Enclosing the natural occupation numbers of the phenalenyl radical

The phenalenyl radical, C₁₃H₉, has the SMILES [CH]1C=Cc2cccc3cccc1c23, whose order numbers its heavy atoms. It is held planar, with these (y, z) in Å and their images under y → −y: C1 (−1.21, −2.13), C2 (0, −2.82), C4 (1.24, −0.72), C5 (2.45, 0.02), C6 (2.44, 1.41), C7 (1.24, 2.12), C8 (0, 1.43), C13 (0, 0). Hydrogens lie on the outer bisectors, with C–H = 1.09 Å. Ĥ is the Coulomb Hamiltonian of 7 of its 13 valence π electrons (80 electrons in all are frozen) in 7 orbitals: π₄² π₅² π₆² π₇¹ of Hartree–Fock (ROHF) in 6-31G, and the lowest 3 of the 6 virtual π combinations closest to the STO-3G space. Its rounded integrals define a finite-basis problem, not the continuum one. Energies are in mEh, with totals counted from E(ROHF) = −497.351 Eh. The spin-averaged Fock levels are π₄ −330 (15% each on C1 and C3), π₅ −329 (23% on C8), π₆ −327 (24% each on C13 and C2), π₇ −96 (18% each on C7 and C9), π₈ 217 (25% on C2), π₉ 221 (24% on C8) and π₁₀ 222 (15% each on C12 and C4). Percentages are uncertified weights of orbitals on atoms and, below, of vectors in excitations i → a of the ROHF determinant (only the largest are listed).

ψ is the lowest of 392 ²A₂ states (in C₂v), and n₁ ≥ … ≥ n₇ are the eigenvalues of its spin-summed one-electron density matrix. Given sharp floors L under its energy and β under the next level, bound them from the energies E and occupations of trial states φ: Ritz vectors in the Hartree–Fock determinant's Krylov spaces. Bounds are rounded outwards. Widths are taken from the printed bounds; other table entries, intermediate steps and diagnostics use unrounded values.

As an exception, sums of occupations come from their rounded bounds. The margin (±) from Weyl's inequality is rounded up.

The second ²A₂ level (78% π₄ → π₇), rounded down, is β = 101. A verified Cholesky factorization of Ĥ − β plus a rank-one term proves that only ψ lies below it (this step needs the whole matrix, and is not timed below). A converged Temple bound gives L ≈ −51.224. By Eckart, the angle between φ and ψ has sin²θ ≤ (E − L)/(β − L). Half of any orbital's occupation is a probability, sin²α, and no measurement separates two states by more than their angle, so α moves by at most θ. By min–max this holds for each n_k.

Krylov 4 lies 0.40992 above L, so θ ≤ arcsin √(0.40992/152.224) ≈ 0.05192. Its n₅ = 0.0470 has α = 0.1539, so ψ's lies between 2 sin²(0.1539 − θ) and 2 sin²(0.1539 + θ), in [0.020, 0.084]. Its n₃ = 1.9519 has α = 1.4150, so ψ's lies between 2 sin²(1.4150 − θ) and 2 sin²(1.4150 + θ), in [1.914, 1.979]. Weyl's inequality with the trace distance gives only n₅ = 0.0470 ± 0.104, which does not even prove it positive. The last column divides by the uncertified true n₅ = 0.0477.
φ | dimension | ms to find φ | E − L | θ ≤ | true θ (uncertified) | n₃ of φ | of ψ | n₅ of φ | of ψ | width/n₅
ROHF | 1 | <0.1 | 51.2 | 0.619 | 0.30 | 2 | [1.326, 2] | 0 | [0, 0.674] | 14
Krylov 2 | 2 | 0.4 | 7.31 | 0.221 | 0.13 | 1.9675 | [1.766, 2] | 0.0323 | [0, 0.234] | 4.9
Krylov 4 | 4 | 0.7 | 0.410 | 0.0520 | 0.029 | 1.9519 | [1.914, 1.979] | 0.0470 | [0.020, 0.084] | 1.3
Krylov 6 | 6 | 0.9 | 0.0210 | 0.0118 | 0.0074 | 1.9512 | [1.943, 1.959] | 0.0479 | [0.040, 0.056] | 0.34
Krylov 8 | 8 | 1 | 0.00185 | 0.00349 | 0.0024 | 1.9514 | [1.9492, 1.9536] | 0.0478 | [0.0456, 0.0500] | 0.092
Krylov 12 | 12 | 2 | 4.86×10⁻⁵ | 0.000565 | 0.00041 | 1.9515 | [1.95114, 1.95185] | 0.0477 | [0.04731, 0.04801] | 0.015

With Krylov 12's θ ≤ 0.000565:
occupation | φ's natural orbital | in φ | α | in ψ
n₁ | 70% π₆ | 1.96141 | 1.43144 | [1.96109, 1.96173]
n₂ | 100% π₄ | 1.95227 | 1.41570 | [1.95192, 1.95262]
n₃ | 70% π₅ | 1.95149 | 1.41443 | [1.95114, 1.95185]
n₄ | 100% π₇ | 1.00157 | 0.78618 | [1.0004, 1.0028]
n₅ | 62% π₉ | 0.04766 | 0.15499 | [0.04731, 0.04801]
n₆ | 100% π₁₀ | 0.04680 | 0.15358 | [0.04646, 0.04715]
n₇ | 62% π₈ | 0.03878 | 0.13971 | [0.03847, 0.03910]

The weak occupations, from n₅ on, add up to [0.1322, 0.1343], while 7 less the others gives [0.1310, 0.1355]. Between 0.02 and 1.98, a common rule for choosing active orbitals, lie n₁ to n₇, and provably no others. Lowering L by 0.1 would widen n₅ to [0.033, 0.065], by 1 to [0.010, 0.110] and by 10 to [0, 0.312].